How a potential on F polarizes the rest of PH₂F

PH₂F has the mirror plane yz, with z pointing from P to F and the PH₂ bisector tilted by ω from −z towards +y. It has P–H = 1.44 Å, P–F = 1.63 Å, ∠HPH = 91° and ω = 78°. Ĥ is the Coulomb Hamiltonian of 14 electrons (12 more are frozen) in 10 orbitals: 6a′² 7a′² 8a′² 2a″² 9a′² 3a″² 10a′² of Hartree–Fock (RHF) in cc-pVDZ, and the 3 virtual combinations closest to the STO-3G space. Its rounded integrals define a finite-basis problem, not the continuum one. Energies are in Eh, with totals counted from E(RHF) = −441.341 Eh. The Fock levels are 6a′ −1.587 (90% on F), 7a′ −0.867 (53% on P), 8a′ −0.676 (77% on F), 2a″ −0.670 (82% on F), 9a′ −0.642 (73% on F), 3a″ −0.511 (55% on H), 10a′ −0.398 (77% on P), 11a′ 0.324 (77% on P), 4a″ 0.364 (58% on P) and 12a′ 0.476 (51% on P). Percentages are uncertified weights of orbitals on sets of like atoms and, below, of vectors in excitations i → a of the RHF determinant (only the largest are listed).

ψ is the lowest of 2528 ¹A′ states (in Cs), with energy E₀. Let O_b be the number of valence electrons on atom b, in Löwdin-orthogonalized projections of the valence STO-3G functions. Adding −εO_a to Ĥ, where a is F, changes ⟨O_b⟩ by εR_b to first order. Bound R_b, first when b is one of the H atoms, 2 bonds away. Bounds are rounded outwards. Widths are taken from the printed bounds; other table entries, intermediate steps and diagnostics use unrounded values.

As an exception, the self-response's ratio to the uncoupled one comes from the printed numbers. Its range is rounded outwards.

R_b = 2⟨f|K⁻¹|g⟩, where K = Ĥ − E₀, and f and g are the parts of O_aψ and O_bψ orthogonal to ψ. An untimed diagonalization, then verified, supplies ψ and the gap in K ⪰ Δ for each symmetry in which f has a part:
symmetry | states | lowest state | Δ | f consists of | ‖f‖ | ‖g‖ | ⟨f, g⟩
¹A′ | 2527 | 87% 10a′ → 11a′ | 0.383 | 24% 6a′ → 11a′ and 18% 9a′ → 11a′ | 0.5979 | 0.4351 | −0.0182

For any x and y, with residuals r = f − Kx and s = g − Ky, J = ⟨f, y⟩ + ⟨x, s⟩ is off by ⟨r|K⁻¹|s⟩. As ‖2K⁻¹ − 1/Δ‖ ≤ 1/Δ, R_b lies in 2J + (⟨r, s⟩ ± ‖r‖‖s‖)/Δ (Barnsley–Robinson). With x = y = 0 this is (−0.01822 ± 0.5979×0.4351)/0.383 ≈ [−0.73, 0.64]. Taking x = f/ω, with f's mean excitation energy ω = 1.01, and y likewise, gives −0.0741 + (−0.0005496 ± 0.2304×0.09329)/0.383 ≈ [−0.14, −0.01]. Later rows make J stationary in larger spaces: the span of O_cψ over all atoms c, or excitations of the determinant. Widths are relative to the uncertified R_b = −0.0797.
x and y | dimension | ms | 2J | centre shift | ± | R_b | relative width | R_a
x = y = 0 | 0 | 24 | 0 | −0.048 | 0.679 | [−0.73, 0.64] | 1720% | [0.00, 1.87]
x ∝ f, y ∝ g | 1 | 40 | −0.074 | −0.001 | 0.056 | [−0.14, −0.01] | 163% | [0.70, 0.99]
span of all O_cψ | 2 | 36 | −0.074 | −0.009 | 0.054 | [−0.14, −0.02] | 151% | [0.71, 0.99]
singles | 12 | 80 | −0.07 | −0.021 | 0.202 | [−0.30, 0.12] | 527% | [0.67, 1.32]
up to doubles | 135 | 140 | −0.079 | 0.002 | 0.123 | [−0.20, 0.05] | 314% | [0.75, 1.03]
up to triples | 603 | 140 | −0.0799 | 0.0005 | 0.009 | [−0.089, −0.070] | 24% | [0.799, 0.832]
up to quadruples | 1527 | 230 | −0.0798 | 0.00028 | 0.00207 | [−0.0816, −0.0774] | 5.3% | [0.8027, 0.8069]
up to quintuples | 2267 | 550 | −0.079753 | 0.00003 | 0.000074 | [−0.07980, −0.07964] | 0.20% | [0.80316, 0.80342]

The 2 vectors made from the correlated ψ give an interval 2.1 times narrower than the 135 excitations of the determinant.

For all atoms, beside the uncertified sum over uncoupled RHF orbitals:
b | bonds from F | ⟨f, g⟩ | uncoupled | x ∝ f, y ∝ g | span of all O_cψ | up to quintuples | first of all the trial spaces to fix the sign
F | 0 | 0.3575 | 0.700 | [0.70, 0.99] | [0.71, 0.99] | [0.80316, 0.80342] | x ∝ f, y ∝ g
P | 1 | −0.3210 | −0.622 | [−0.91, −0.51] | [−0.85, −0.52] | [−0.64408, −0.64361] | x ∝ f, y ∝ g
H (×2) | 2 | −0.0182 | −0.039 | [−0.14, −0.01] | [−0.14, −0.02] | [−0.07980, −0.07964] | x ∝ f, y ∝ g

Alternation of the sign with the number of bonds provably fails at the H 2 bonds away. By the best bounds on R_a, the self-response is 1.14 to 1.15 times the uncoupled one.